Sturmian bounds for H₆⁵⁺ as a piece of the square lattice

Nuclei 1–6, each of charge 1, are fixed in the xy plane at (0,0), (1,0), (1,1), (1,2), (2,1) and (3,1). An electron in ℝ³, at distances r₁, …, r₆ from them, has H = −½Δ − 1/r₁ − … − 1/r₆ in atomic units. We enclose its ground energy E.

Bounds are rounded outwards (lower ones down, upper ones up), and the ratios Mv/v up for E's lower bound and down for its upper one. Gaps and percentages of −E come from the printed bounds.

The point group is Cs, and no two sites are equivalent. The table gives the distances Rᵢⱼ, the potential of the other charges Zⱼ, and ⟨H⟩ (rounded up) in each nucleus's own 1s orbital. Distances, overlaps and matrices are shown rounded, but used unrounded.
site | to 1 | to 2 | to 3 | to 4 | to 5 | to 6 | Σ Zⱼ/Rᵢⱼ | 1s energy
1 | 0 | 1 | 1.41 | 2.24 | 2.24 | 3.16 | 2.92 | −3.01
2 | 1 | 0 | 1 | 2 | 1.41 | 2.24 | 3.65 | −3.46
3 | 1.41 | 1 | 0 | 1 | 1 | 2 | 4.21 | −3.76
4 | 2.24 | 2 | 1 | 0 | 1.41 | 2.24 | 3.10 | −3.16
5 | 2.24 | 1.41 | 1 | 1.41 | 0 | 1 | 3.86 | −3.60
6 | 3.16 | 2.24 | 2 | 2.24 | 1 | 0 | 2.71 | −2.87
Site 3 gives E ≤ −3.76, and merging all 6 units of charge gives E ≥ −18.

In the inner product of −½Δ + k²/2, k/rᵢ = Σₙ Pᵢₙ/n, where Pᵢₙ projects on the n² Sturmians of shell n about site i (hydrogen orbitals, all with exponent k). So H ≥ −k²/2 exactly when K = Σ ZᵢPᵢₙ/n is at most k (Birman–Schwinger). Past shell N, replacing 1/n by 1/(N+1) raises K and gives a lower bound on E, while replacing it by 0 gives an upper bound. As Σₙ Pᵢₙ = 1, either leaves a finite matrix.

For N = 1, K ≤ 3 + ½Σ ZᵢPᵢ₁, and that sum's nonzero eigenvalues are those of Mᵢⱼ = S(Rᵢⱼ)Zⱼ, with the overlap S(R) = (1+kR)e^(−kR). For a positive v, the top one lies between the least and greatest (Mv)ᵢ/vᵢ (Collatz–Wielandt). At k = 3.7, S(1) = 0.116, S(1.41) = 0.033, S(2) = 0.0051, S(2.24) = 0.0024 and the rest are under 0.0005. Here are M and a v:
M | 1 | 2 | 3 | 4 | 5 | 6 | v | Mv/v
1 | 1 | 0.116 | 0.033 | 0.002 | 0.002 | <0.001 | 1 | 1.155
2 | 0.116 | 1 | 0.116 | 0.005 | 0.033 | 0.002 | 1 | 1.274
3 | 0.033 | 0.116 | 1 | 0.116 | 0.116 | 0.005 | 1 | 1.388
4 | 0.002 | 0.005 | 0.116 | 1 | 0.033 | 0.002 | 1 | 1.160
5 | 0.002 | 0.033 | 0.116 | 0.033 | 1 | 0.116 | 1 | 1.302
6 | <0.001 | 0.002 | 0.005 | 0.002 | 0.116 | 1 | 1 | 1.127
So K ≤ 3 + 1.388/2 ≤ 3.7, and E ≥ −6.845.
For the upper bound, K ≥ Σ ZᵢPᵢ₁. At k = 2.05, S(1) = 0.393, S(1.41) = 0.215, S(2) = 0.085, S(2.24) = 0.057 and S(3.16) = 0.011. Here are M and a v:
M | 1 | 2 | 3 | 4 | 5 | 6 | v | Mv/v
1 | 1 | 0.393 | 0.215 | 0.057 | 0.057 | 0.011 | 8 | 2.073
2 | 0.393 | 1 | 0.393 | 0.085 | 0.215 | 0.057 | 11 | 2.119
3 | 0.215 | 0.393 | 1 | 0.393 | 0.393 | 0.085 | 14 | 2.056
4 | 0.057 | 0.085 | 0.393 | 1 | 0.215 | 0.057 | 9 | 2.089
5 | 0.057 | 0.215 | 0.393 | 0.215 | 1 | 0.393 | 12 | 2.050
6 | 0.011 | 0.057 | 0.085 | 0.057 | 0.393 | 1 | 6 | 2.187
So K reaches 2.050 ≥ 2.05, and E ≤ −2.10125.

More shells, with k tuned, give these bounds in interval arithmetic. Only functions invariant under Cs are needed, as the ground state is positive.
N | functions | tail 6/(N+1) | lower | upper | gap/(−E) | time
1 | 6 | 3 | −6.62 | −2.13 | 101% | 30 ms
2 | 24 | 2 | −4.87 | −3.24 | 37% | 20 ms
3 | 60 | 3/2 | −4.56 | −3.98 | 13% | 20 ms
4 | 120 | 6/5 | −4.49 | −4.31 | 4.0% | 30 ms
6 | 336 | 6/7 | −4.464 | −4.432 | 0.72% | 90 ms
8 | 720 | 2/3 | −4.459 | −4.446 | 0.29% | 0.4 s
11 | 1716 | 1/2 | −4.4562 | −4.4510 | 0.12% | 3.6 s
From N = 6 to 11 the gap falls like N^−3.0. The upper bound passes site 3's −3.76 by N = 3. An uncertified Ritz calculation in 294 Gaussians gives −4.4542.

A cut only misprices the weight beyond it. Here, uncertified, are the N = 11 trial state's weights ⟨Pᵢₙ⟩ in percent, the Gaussians' ⟨1/rᵢ⟩ = −∂E/∂Zᵢ, and the same derivative of the N = 2 lower bound.
site | n=1 | 2 | 3 | 4 | 5 | 6 | n>6 | ⟨1/rᵢ⟩ | at N=2
1 | 6.0 | 20.1 | 33.7 | 25.6 | 9.2 | 2.5 | 2.9 | 0.698 | 0.966
2 | 24.0 | 37.6 | 27.6 | 8.0 | 1.2 | 0.6 | 1.0 | 1.05 | 1.29
3 | 51.4 | 37.4 | 8.8 | 1.2 | 0.5 | 0.3 | 0.4 | 1.42 | 1.65
4 | 11.5 | 30.8 | 37.2 | 15.3 | 2.5 | 1.1 | 1.6 | 0.846 | 1.05
5 | 30.4 | 38.1 | 24.4 | 4.6 | 1.2 | 0.5 | 0.8 | 1.14 | 1.31
6 | 3.1 | 12.8 | 28.7 | 31.0 | 15.7 | 4.2 | 4.5 | 0.600 | 0.857
So ⟨−½Δ⟩ ≈ −4.454 + 0.698 + 1.05 + 1.42 + 0.846 + 1.14 + 0.600 ≈ 1.3. Cutting only some sites from 8 shells to 2 drops the lower bound from −4.459 to −4.600 for {6} (3.2% of −E), −4.558 for {1} (2.2%), −4.507 for {4} (1.1%), −4.485 for {2} (0.58%), −4.478 for {5} (0.43%) and −4.467 for {3} (0.18%).

Changing the charge of {2}, at N = 8:
charge | E
0.25 | [−3.771, −3.759]
0.5 | [−3.982, −3.970]
0.75 | [−4.210, −4.198]
1 | [−4.459, −4.446]
1.25 | [−4.738, −4.722]
1.5 | [−5.058, −5.035]
E is concave in it, with slope −⟨1/r₂⟩. So the chords from 1 to 0.75 and 1.25 prove 0.94 ≤ ⟨1/r₂⟩ ≤ 1.17.